Free energy of the repulsive lattice gas on the square lattice

The infinite square lattice has a site at each integer (x,y). Bonds join sites that differ by (1,0) or (0,1). Each site holds n = 0 or 1 particles. The Boltzmann weight has a factor (1/2)^(nᵢnⱼ) for each bond and 3^nᵢ for each site. Z sums these weights on a box of N sites with free boundaries. Bound p = lim (ln Z)/N, which is −βf per site.

Bounds are rounded outwards (lower ones down, upper ones up). Gaps and percentages come from the printed numbers.

Give the states 0, 1 independent probabilities (6/11, 5/11) on every site. By Gibbs–Bogoliubov, p is at least any state's entropy plus its mean log weight, here 0.6890 + (50/121) ln(1/2) + (5/11) ln 3, so p ≥ 0.9019.

Order the sites by y, then x, and write the weight as a product of one factor W per site, which depends on that site and on a few earlier ones, its shield. Summing over the last site turns its W into a number R(shield), and so on backwards, so each site multiplies Z by between min R and max R. Moving a positive factor from some sites in one W to their translates in another leaves p unchanged, and can make R more even. Site 0 is the origin, and its shield is the first k of 1, 2, … = (−1,0), (0,−1), (1,−1), (2,−1), (3,−1), (−2,0), (4,−1), (−3,0), (5,−1), (−4,0), (6,−1), (−5,0).

With nothing moved, only the sites that interact with site 0 matter.
W = (1/2)^(n₀n₁ + n₀n₂) · 3^n₀, so R(00) = 1 + 3 = 4, R(01) = R(10) = 1 + 3/2 = 5/2, R(11) = 1 + 3/4 = 7/4.
Hence 7/4 ≤ e^p ≤ 4, and 0.559 ≤ p ≤ 1.387.

At k = 2, move factors from 1 to 0 and 2 to 0.
W = (1/2)^(n₀n₁ + n₀n₂) · 3^n₀ · (11/15)^(2n₀ − n₁ − n₂), so R(00) = 1 + 121/75 = 196/75, R(01) = R(10) = 15/11 + 11/10 = 271/110, R(11) = 225/121 + 3/4 = 1263/484.
Hence 271/110 ≤ e^p ≤ 196/75, and 0.901 ≤ p ≤ 0.961.

At k = 3, move factors from 1 to 0; 2 to 0; 3 to 0; 1,2 to 0,3 and 2,3 to 1,0.
W = (1/2)^(n₀n₁ + n₀n₂) · 3^n₀ · (13/19)^(n₀ − n₁) · (23/33)^(n₀ − n₂) · (33/31)^(n₀ − n₃) · (80/71)^(n₀n₃ − n₁n₂) · (52/53)^(n₀n₁ − n₂n₃), so R(000) = 1 + 1.523 = 2.523, R(001) = 2.551, R(010) = 2.527, R(011) = 2.552, R(100) = 2.553, R(101) = 2.529, R(110) = 1.861 + 0.695 = 2.556, R(111) = 2.532.
Hence, rounding outwards, 2.522 ≤ e^p ≤ 2.557, and 0.925 ≤ p ≤ 0.939.

Next, arbitrary moved factors are optimized for each side separately, the lower one by a local search. The upper bound is then the Markov entropy decomposition, which replaces the entropy per site by that of a site given its shield. Gaps are relative to Δ = p − 0.8959, the gain over uniformly random states, which is 0.0364 at the midpoint of the best bounds.
k | shield states | p ≥ | p ≤ | gap/Δ | time
2 | 4 | 0.907 | 0.960 | 146% | 0.1 s
3 | 8 | 0.9271 | 0.9366 | 26% | 0.1 s
4 | 16 | 0.9313 | 0.9333 | 5.5% | 0.1 s
5 | 32 | 0.9315 | 0.9332 | 4.7% | 0.1 s
6 | 64 | 0.93213 | 0.93248 | 0.96% | 0.2 s
8 | 256 | 0.932271 | 0.932336 | 0.18% | 0.3 s
10 | 1,024 | 0.932297 | 0.932311 | 0.038% | 1 s
12 | 4,096 | 0.9323026 | 0.9323052 | 0.0071% | 20 s

Adding (1,−1) at k = 3 divides the gap by 5.6, while adding (3,−1) at k = 5 removes 15% of it. The Bethe approximation, 0.93142, lies 2.4% of Δ below the best lower bound. At k = 8, the upper bound is 1.387 with nothing moved, 0.9600 with one-site factors, 0.932485 with pairs, 0.932343 with triples and 0.932336 with four-site factors, as with all factors.

The local distribution that attains the k = 12 upper bound has, uncertified, ⟨nᵢnⱼ⟩ = 0.168 and ⟨nᵢ⟩ = 0.461, against 0.207 and 0.455 in the product state. With the weight 3^(nᵢ) changed to w^(nᵢ), w = 200/67 gives p ≤ 0.9300080 and w = 603/200 gives p ≤ 0.9346057. As p is convex in ln w, with slope ⟨nᵢ⟩, chords to p ≥ 0.9323026 prove 0.4600 ≤ ⟨nᵢ⟩ ≤ 0.4618, averaged over sites.